Freezing one spin at a time: a lower bound for a seven-site cluster with 12 bonds in the Hubbard model

The seven sites have one orbital each, and the 12 bonds are 1–2–3–4–5–6, 1–4, 1–7, 2–5, 2–6, 2–7, 3–6 and 4–7. The Hamiltonian is H = −t Σ hᵢⱼ + U Σ nᵢ↑nᵢ↓, where hᵢⱼ = Σσ (c†ᵢσ cⱼσ + h.c.) hops along a bond. Here t = 1 and U = 3, so energies are in units of t.

We bound E₀, the lowest energy of this finite lattice model with four electrons, from below using only 7×7 matrices.

Bounds are rounded outwards (lower ones down, upper ones up), unless marked “about”. Gaps and percentages come from the printed numbers.

The one-electron levels are −3.526, −1.321, −0.123, 0, 1, 1.305 and 2.665, so four free electrons close a shell below a gap of 1.198. Minimizing the one-body part and the interaction separately gives about −9.69. From above, the best determinant found gives −7.8982 and a Lanczos vector of spin 0 over 441 determinants gives E₀ ≤ −8.3598, a correlation energy of 0.4616.

Every multiplet has a state with two electrons of each spin. Write H = H↑ + H↓, where H↑ has the up spins' one-body terms and half of the interaction. The down electrons don't move in H↑ (a Falicov–Kimball model), so its minimum is found by freezing them on two sites, raising those by 1.5, and filling the lowest two levels. H↓ has the same minimum. There are 21 patterns, in 12 symmetry classes, and all were bounded in interval arithmetic in <0.01 s. These are the lowest eight and the highest two. A bond is cut if just one of its ends holds a frozen electron.

frozen on | equivalent patterns | bonds cut | moving electrons there | energy ≥
{3, 4} | 2 | 5 | 0.21 | −4.3905
{3, 5} | 1 | 6 | 0.24 | −4.3698
{2, 3} | 2 | 6 | 0.26 | −4.3185
{1, 3} | 4 | 6 | 0.26 | −4.2745
{2, 4} | 1 | 9 | 0.31 | −4.2653
{4, 6} | 1 | 7 | 0.31 | −4.1754
{1, 4} | 2 | 5 | 0.33 | −4.1718
{1, 2} | 2 | 6 | 0.33 | −4.1663
{1, 7} | 1 | 4 | 0.38 | −4.0224
{1, 6} | 2 | 6 | 0.40 | −4.0014

With {3, 4} frozen, the filled levels are −3.216 and −1.175, and the next is 0.379. Before rounding, the filled levels add up to the table's first energy, so E₀ ≥ 2×(−4.3905) = −8.7810. That closes 68% of the distance from −9.69 to the upper bound and leaves 91% of the correlation energy.

Nothing yet makes the frozen and the moving electrons share one density, as the two spins do at Sᶻ = 0 in any multiplet. Adding Σ wᵢ(nᵢ↑ − nᵢ↓) to H↑ and subtracting it from H↓ leaves H unchanged, and keeps the halves mirror images. A moving electron now pays wᵢ and a frozen one −wᵢ. The table gives mean densities per spin and site for the pattern above, each rounded on its own, and tuned values of w, with w₁ = 0.

equivalent sites | frozen | moving | trial state | w
1, 7 | 0 | 0.39 | 0.34 | 0
2 | 0 | 0.30 | 0.26 | −0.08
3, 5 | 1/2 | 0.19 | 0.23 | −0.18
4 | 1 | 0.11 | 0.26 | −0.15
6 | 0 | 0.42 | 0.35 | 0.05

lowest patterns now | bonds cut | filled levels' sum ≥ | Σw over the pattern | energy ≥
{2, 6} | 6 | −4.2397 | −0.03 | −4.2097
{1, 2} | 6 | −4.2895 | −0.08 | −4.2095
{1, 3} | 6 | −4.3892 | −0.18 | −4.2092
{4, 6} | 7 | −4.3074 | −0.1 | −4.2074
{1, 6} | 6 | −4.1522 | 0.05 | −4.2022
{3, 6} | 4 | −4.3053 | −0.13 | −4.1753

So E₀ ≥ 2×(−4.2097) = −8.4194, and the gap shrinks by 86%, to 13% of the correlation energy. For other U and electron numbers N the same steps give:

U | N | a lowest pattern at w = 0 | bonds cut | E₀ ≥ | with tuned w | E₀ ≤ (determinant)
−4 | 4 | {1, 6} | 6 | −13.740 | −13.499 | −12.406
0.5 | 4 | {3, 5} | 6 | −9.498 | −9.415 | −9.390
2 | 4 | {3, 4} | 5 | −9.014 | −8.746 | −8.491
4 | 4 | {3, 4} | 5 | −8.596 | −8.167 | −7.311
8 | 4 | {3, 4} | 5 | −8.127 | −7.527 | −5.835
16 | 4 | {3, 4} | 5 | −7.726 | −7.083 | −4.970
3 | 2 | {6} | 3 | −6.810 | −6.714 | −6.593
3 | 6 | {1, 3, 5} | 9 | −7.810 | −7.714 | −6.798
3 | 8 | {1, 2, 6, 7} | 6 | −5.041 | −4.100 | −2.954
3 | 10 | {2, 3, 4, 5, 6} | 4 | 1.540 | 1.919 | 2.344